Handy–Bessis bounds for the potential 1/r − 0.5r − 2r² inside a hard wall at r = 1 (three dimensions, ℓ = 1)

A particle in three dimensions has H = ½p² + V(r) inside a hard wall at r = 1, with V = 1/r − 0.5r − 2r² and ħ = m = 1. Its angular momentum is ℓ = 1. Bound the lowest level of this sector, E₀.

Bounds, including derived ones, are rounded outwards (lower ones down, upper ones up). Widths and widening factors come from the printed numbers.

The reduced radial function u obeys −0.5u″ + Uu = Eu, with U = r⁻² + r⁻¹ − 0.5r − 2r², and vanishes at the origin like r². The lowest state has no node, so μₜ = ∫rᵗ Gu dr, with G = r², are the moments of a positive measure. For a test function Gh, (H − E)Gh = GR with
  R = −0.5h″ − 2r⁻¹h′ + (−2r² − 0.5r + r⁻¹ − E)h.
At E = E₀, ∫GRu dr = −σh(1), where σ = 0.5r² |u′| at r = 1. Taking h = rᵗ gives
  −2μₜ₊₂ − 0.5μₜ₊₁ − Eμₜ + μₜ₋₁ − 0.5t(t + 3)μₜ₋₂ + σ = 0
With μ₀ = 1, in terms of E, μ₁, μ₋₁ and μ₂,
  σ = E + 0.5μ₁ − μ₋₁ + 2μ₂
  μ₃ = 0.5 + 0.5E + 0.25μ₁ − 0.5Eμ₁ − 1.5μ₋₁ + 0.75μ₂
  μ₄ = (−42 + 6E + 11μ₁ + 2Eμ₁ − 2μ₋₁ + 13μ₂ − 8Eμ₂)/16
  μ₅ = (42 + 10E − 16E² − 283μ₁ − 10Eμ₁ + 16E²μ₁ − 30μ₋₁ + 48Eμ₋₁ + 83μ₂ − 16Eμ₂)/64

Their Hankel matrix must be positive, also when weighted by r⁻¹ − 1. For instance,
  μ₁μ₃ − μ₂² = 0.5μ₁ + 0.5Eμ₁ + 0.25μ₁² − 0.5Eμ₁² + 0.75μ₁μ₂ − 1.5μ₁μ₋₁ − μ₂² ≥ 0
Where that fails, some h has R > 0 and is not negative at a wall, which the integral above forbids at E₀. At E = 9,
  h = r² − 20r + 19.01
  h′ = 2r − 20
  h″ = 2
  R = −2r⁴ + 39.5r³ − 37.02r² + 171.495r − 196.09 + 59.01r⁻¹
R is positive for 0 < r < 1, with minimum 0.089 at r ≈ 0.593. As h > 0 too, the local energy E + R/h exceeds E, and E₀ > 9 (Barta).
At E = 10.4,
  h = r⁴ + 100r³ − 190r² + 16r + 73.05
  h′ = 4r³ + 300r² − 380r + 16
  h″ = 12r² + 600r − 380
  R = −2r⁶ − 200.5r⁵ + 319.6r⁴ − 976r³ + 1907.9r² − 1292.925r + 206.28 + 41.05r⁻¹
R is positive for 0 < r < 1, with minimum 0.40 at r ≈ 0.624. Also h > 0, so E₀ > 10.4.
At E = 11.04,
  h = r⁴ − 100r³ + 194.6r² − 57r − 38.59
  h′ = 4r³ − 300r² + 389.2r − 57
  h″ = 12r² − 600r + 389.2
  R = −2r⁶ + 199.5r⁵ − 350.24r⁴ + 1121.7r³ − 2156.704r² + 1743.175r − 603.9664 + 75.41r⁻¹
R is positive for 0 < r < 1, with minimum 0.055 at r ≈ 0.775. Here h(1) = 0.01, and h changes sign just inside the wall. Kept only where h < 0, so that hR < 0, the test function is a trial state of energy below E, so E₀ < 11.04.
The table has the best bounds found as more moments are used, each with an exactly checked h. Diagonalization guides the search for E. The interval's width is relative to the first excitation energy in this sector, E₁ − E₀ ≈ 20.4.

moments up to | matrix size | E₀ | width | seconds
r² | 2 | ≥ −2 | — | 0.02
r⁴ | 3 | ≥ 9.2 | — | 0.03
r⁶ | 4 | [10.49, 10.99] | 0.025 | 0.04
r⁸ | 5 | [10.8437, 10.855] | 5.5×10⁻⁴ | 0.05
r¹⁰ | 6 | [10.846874, 10.846912] | 1.9×10⁻⁶ | 0.06
r¹² | 7 | [10.8468966, 10.8468988] | 1.1×10⁻⁷ | 0.07

With moments up to r⁶: leaving out the matrix weighted by r⁻¹ − 1 widens the interval to [10.1, 11.7], by a factor of 3.2.

E₀ is concave in the coefficient of r⁻¹ in V, with slope ⟨r⁻¹⟩. The same method gives E₀ ≥ 10.308806 at 0.7 and E₀ ≥ 11.381906 at 1.3. The chords to E₀ ≤ 10.8468988 at 1 put ⟨r⁻¹⟩ in [1.783, 1.794], and diagonalization gives 1.788.

Let E* be the lowest level for ℓ = 2. With test functions r³ h,
  R = −0.5h″ − 3r⁻¹h′ + (−2r² − 0.5r + r⁻¹ − E)h
  −2μₜ₊₂ − 0.5μₜ₊₁ − Eμₜ + μₜ₋₁ − 0.5t(t + 5)μₜ₋₂ + σ = 0
  σ = E + 0.5μ₁ − μ₋₁ + 2μ₂
  μ₃ = 0.5 + 0.5E + 0.25μ₁ − 0.5Eμ₁ − 2μ₋₁ + 0.75μ₂
  μ₄ = (−58 + 6E + 11μ₁ + 2Eμ₁ + 13μ₂ − 8Eμ₂)/16
At E = 15,
  h = r² − 2.6r + 1.604
  h′ = 2r − 2.6
  h″ = 2
  R = −2r⁴ + 4.7r³ − 16.908r² + 39.198r − 33.66 + 9.404r⁻¹
R is positive for 0 < r < 1, with minimum 0.056 at r ≈ 0.684. Also h > 0, so E* > 15.
At E = 17.16,
  h = r⁴ − 4r³ + 4.9r² − 1.48r − 0.41996
  h′ = 4r³ − 12r² + 9.8r − 1.48
  h″ = 12r² − 24r + 9.8
  R = −2r⁶ + 7.5r⁵ − 24.96r⁴ + 70.15r³ − 104.50408r² + 78.50678r − 28.5734864 + 4.02004r⁻¹
R is positive for 0 < r < 1, with minimum 8.4×10⁻⁴ at r ≈ 0.796. Here h(1) = 0.00004, and h changes sign just inside the wall, so E* < 17.16.
Moments up to r¹² put E* in [17.0134814, 17.0134845], and E* − E₀ in [6.1665826, 6.1665879].